Moment hierarchy for the spin-1/2 XXZ model in a field on the rhombus-decorated simple cubic lattice, Δ = −0.25, h = 1.2

Spins 1/2 with Pauli matrices X, Y, Z sit on the infinite simple cubic lattice with every bond replaced by two paths of two bonds. Its 3D cell has seven sites (A, B1 to B6), and B1(0,1,0) is B1 shifted by (0,1,0) cells. Each cell's twelve bonds are equivalent, with J = 1: A–B1, A–B1(0,1,0), A–B2, A–B2(0,0,−1), A–B3, A–B3(−1,0,0), A–B4, A–B4(0,−1,0), A–B5, A–B5(0,0,1), A–B6, A–B6(1,0,0).
H = Σ J (XᵢXⱼ + YᵢYⱼ + Δ ZᵢZⱼ) − h Σ Zᵢ counts each bond once, with Δ = −0.25 and h = 1.2. Bound the ground-state energy per site, e.

Bounds and proved ranges are rounded outwards (lower ends down, upper ends up). Gaps and percentages come from the printed numbers.

Let t be the mean of ⟨XX + YY⟩ over the bonds, z that of ⟨ZZ⟩ over the bonds and m(A), m(B) those of ⟨Z⟩ over each letter's sites. Then e = (12/7)t − (3/7)z − (6/35)m(A) − (36/35)m(B). Averaged over spin rotations about z, a bond has ⟨XX⟩ = ⟨YY⟩ = t/2. Squares give a first bound. Products are symmetrized, so that anticommuting strings cancel, and a string outside H is bounded by ±1.
Call A site 0 and B1, B2, B3, B4, B5, B6, B1(0,1,0), B2(0,0,−1), B3(−1,0,0), B4(0,−1,0), B5(0,0,1), B6(1,0,0) sites 1 to 12, with T₁ = X₀X₁+X₀X₂+X₀X₃+X₀X₄+X₀X₅+X₀X₆+X₀X₇+X₀X₈+X₀X₉+X₀X₁₀+X₀X₁₁+X₀X₁₂+Y₀Y₁+Y₀Y₂+Y₀Y₃+Y₀Y₄+Y₀Y₅+Y₀Y₆+Y₀Y₇+Y₀Y₈+Y₀Y₉+Y₀Y₁₀+Y₀Y₁₁+Y₀Y₁₂, T₂ = Z₀Z₁+Z₀Z₂+Z₀Z₃+Z₀Z₄+Z₀Z₅+Z₀Z₆+Z₀Z₇+Z₀Z₈+Z₀Z₉+Z₀Z₁₀+Z₀Z₁₁+Z₀Z₁₂ and T₃ = Z₀. For V = −2.21 − 0.11 T₁ − 0.06 T₂ + T₃,
  0 ≤ V² = 4.8841 + 0.4862 T₁ + 0.2652 T₂ − 4.42 T₃ + 0.0121 T₁² + 0.0132 T₁T₂ − 0.22 T₁T₃ + 0.0036 T₂² − 0.12 T₂T₃ + T₃².
On average T₁ = 12t, T₂ = 12z, T₃ = m(A), T₁² ≤ 288 − 24z, T₁T₂ = −12t, T₁T₃ = 0, T₂² ≤ 144, T₂T₃ = 12m(B) and T₃² = 1, so 5.676 t + 2.892 z − 4.42 m(A) − 1.44 m(B) ≥ −9.8873.
Call B1 site 0 and A, A(0,−1,0) sites 1 to 2, with T₁ = X₀X₁+X₀X₂+Y₀Y₁+Y₀Y₂, T₂ = Z₀Z₁+Z₀Z₂ and T₃ = Z₀. For V = −2.24 − 0.7 T₁ + 0.1 T₂ + T₃,
  0 ≤ V² = 5.0176 + 3.136 T₁ − 0.448 T₂ − 4.48 T₃ + 0.49 T₁² − 0.14 T₁T₂ − 1.4 T₁T₃ + 0.01 T₂² + 0.2 T₂T₃ + T₃².
On average T₁ = 2t, T₂ = 2z, T₃ = m(B), T₁² ≤ 8 − 4z, T₁T₂ = −2t, T₁T₃ = 0, T₂² ≤ 4, T₂T₃ = 2m(A) and T₃² = 1, so 6.552 t − 2.856 z + 0.4 m(A) − 4.48 m(B) ≥ −9.9776.
Multiplying by 0.05788 and 0.211 and adding gives e ≥ −2.67756 + R, with the remainder R = 0.00329 t + 0.00666 z + 0.000002 m(A) + 0.00006 m(B) (rounded away from zero). Since t ≥ −2, z ≥ −1, m(A) ≥ −1 and m(B) ≥ −1, R ≥ −0.01331. So e ≥ −2.6909.

Any state bounds e from above. These repeat a unit along the given cell vectors, perhaps with commuting or disjoint gates on top, so that interval arithmetic can evaluate them on the infinite lattice.
optimized unit | repeated by | e ≤
seven unentangled spins | (1,0,0) (0,1,0) (0,0,1) | −2.0549
seven spins with 12 commuting gates exp(−iθSᶻSᶻ), one a bond, in local axes | (1,0,0) (0,1,0) (0,0,1) | −2.0888
one 14-site cluster | (1,0,0) (0,1,1) (0,1,−1) | −2.0774
one 14-site cluster joined by two 4-site gates | (1,1,0) (1,0,1) (0,1,1) | −2.0883

The matrix ⟨P†Q⟩ over any list of operators is positive semidefinite in every state. A ground state averaged over symmetries keeps its energy, so entries can be equated under translations and 96 point operations, and many vanish or coincide by spin symmetries and time reversal. Optimizing over the remaining entries, or moments, is a semidefinite program, whose dual certificate is verified in interval arithmetic. Lists are centred on A and B1, with 1 included, and reach is the sum of an operator's sites' distances from the centre, in bonds. For example, with A, B1, B2, B3 as sites 0 to 3, the matrix's real part includes
P \ Q | X₀ | X₁ | X₂ | iZ₀Y₂ | iZ₀Y₃
X₀ | 1 | (1/2)t | (1/2)t | (1/2)t | (1/2)t
X₁ | (1/2)t | 1 | ⟨X₁X₂⟩ | 0 | 0
X₂ | (1/2)t | ⟨X₁X₂⟩ | 1 | −z | 0
iZ₀Y₂ | (1/2)t | 0 | −z | 1 | ⟨X₁X₂⟩
iZ₀Y₃ | (1/2)t | 0 | 0 | ⟨X₁X₂⟩ | 1

rung | operators added (how many at each centre) | moments | e ≥ | relative gap to −2.0888 | uncertified t, z, m(A), m(B) | seconds
1 | X, Y, Z to reach 1 (39+9); H's own bond strings to reach 1 (36+6) | 28 | −2.1748 | 4.1% | −0.89, −0.02, 0.17, 0.62 | <0.1
2 | X, Y, Z to reach 3 (237+102); H's own bond strings to reach 3 (72+72) | 260 | −2.1748 | 4.1% | −0.89, −0.02, 0.17, 0.62 | 0.6
3 | other Pauli strings on bonds to reach 3 (144+144) | 433 | −2.1365 | 2.3% | −0.87, 0.04, 0.21, 0.57 | 2
4 | X, Y, Z to reach 4 (291+378); H's own bond strings to reach 5 (252+132) | 849 | −2.1307 | 2.0% | −0.87, 0.04, 0.21, 0.58 | 8

Starting from rung 3's −2.1365, each group of operators is either dropped or extended by one shell, and the extensions' gains were used to choose rung 4:
operators | e ≥ if dropped | next reach (how many) | moments | e ≥ if extended
X, Y, Z | −2.1757 | 4 (291+378) | 621 | −2.1355
H's own bond strings | −2.1437 | 5 (252+132) | 665 | −2.1346
other Pauli strings on bonds | −2.1748 | not run | – | –
Dropping X, Y, Z costs most, 0.0392 or 82% of that rung's gap. Of the extensions that were run, that of H's own bond strings gains most, 0.0019 or 4.0% of that rung's gap.

Rung 4 raises the −2.6909 worked out above to −2.1307, with a separate certificate that isn't printed. So −2.1307 ≤ e ≤ −2.0888, which is 0.0339 to 0.0758 below the unentangled state's −2.0549. Diagonalizing 14 sites with periods (1,1,0) (1,0,1) (0,1,1) gives an uncertified −2.1540, which the lower bound rules out for the infinite lattice. Minimizing and maximizing a mean under rung 3 and e ≤ −2.0888 bounds it too.
symmetry-averaged mean | rung 4, uncertified | best trial state | proved range
t | −0.866 | −0.833 | −0.994 to −0.683
z | 0.038 | 0.088 | −0.119 to 0.257
m(A) | 0.209 | 0.241 | not run
m(B) | 0.577 | 0.566 | 0.375 to 0.747
XX on A–A(1,0,0) (2 steps) | 0.444 | not run | 0.293 to 0.562
XX on A–B1(1,0,0) (3 steps) | −0.384 | not run | −0.480 to −0.238
XX on A–B1(0,−1,0) (3 steps) | −0.384 | not run | −0.513 to −0.179
XX on A–A(1,1,0) (4 steps) | 0.437 | not run | not run
XX on A–A(2,0,0) (4 steps) | 0.437 | not run | not run

At other values of h, rung 3 and a state with commuting gates, its repeating unit and angles chosen afresh for each row, give these bounds, beside the rung's uncertified means:
h | e ≥ | e ≤ | relative gap | t | z | m(A) | m(B) | XX on A–A(1,0,0)
0.45 | −1.8472 | −1.8052 | 2.3% | −1.04 | −0.07 | 0.08 | 0.25 | 0.45
0.7 | −1.9180 | −1.8742 | 2.3% | −0.99 | −0.04 | 0.12 | 0.38 | 0.45
0.95 | −2.0158 | −1.9697 | 2.3% | −0.93 | −0.01 | 0.16 | 0.49 | 0.46
1.45 | −2.2765 | −2.2284 | 2.2% | −0.80 | 0.10 | 0.27 | 0.65 | 0.44
1.7 | −2.4334 | −2.3862 | 2.0% | −0.73 | 0.16 | 0.32 | 0.71 | 0.43
2.2 | −2.7889 | −2.7484 | 1.5% | −0.58 | 0.31 | 0.44 | 0.81 | 0.40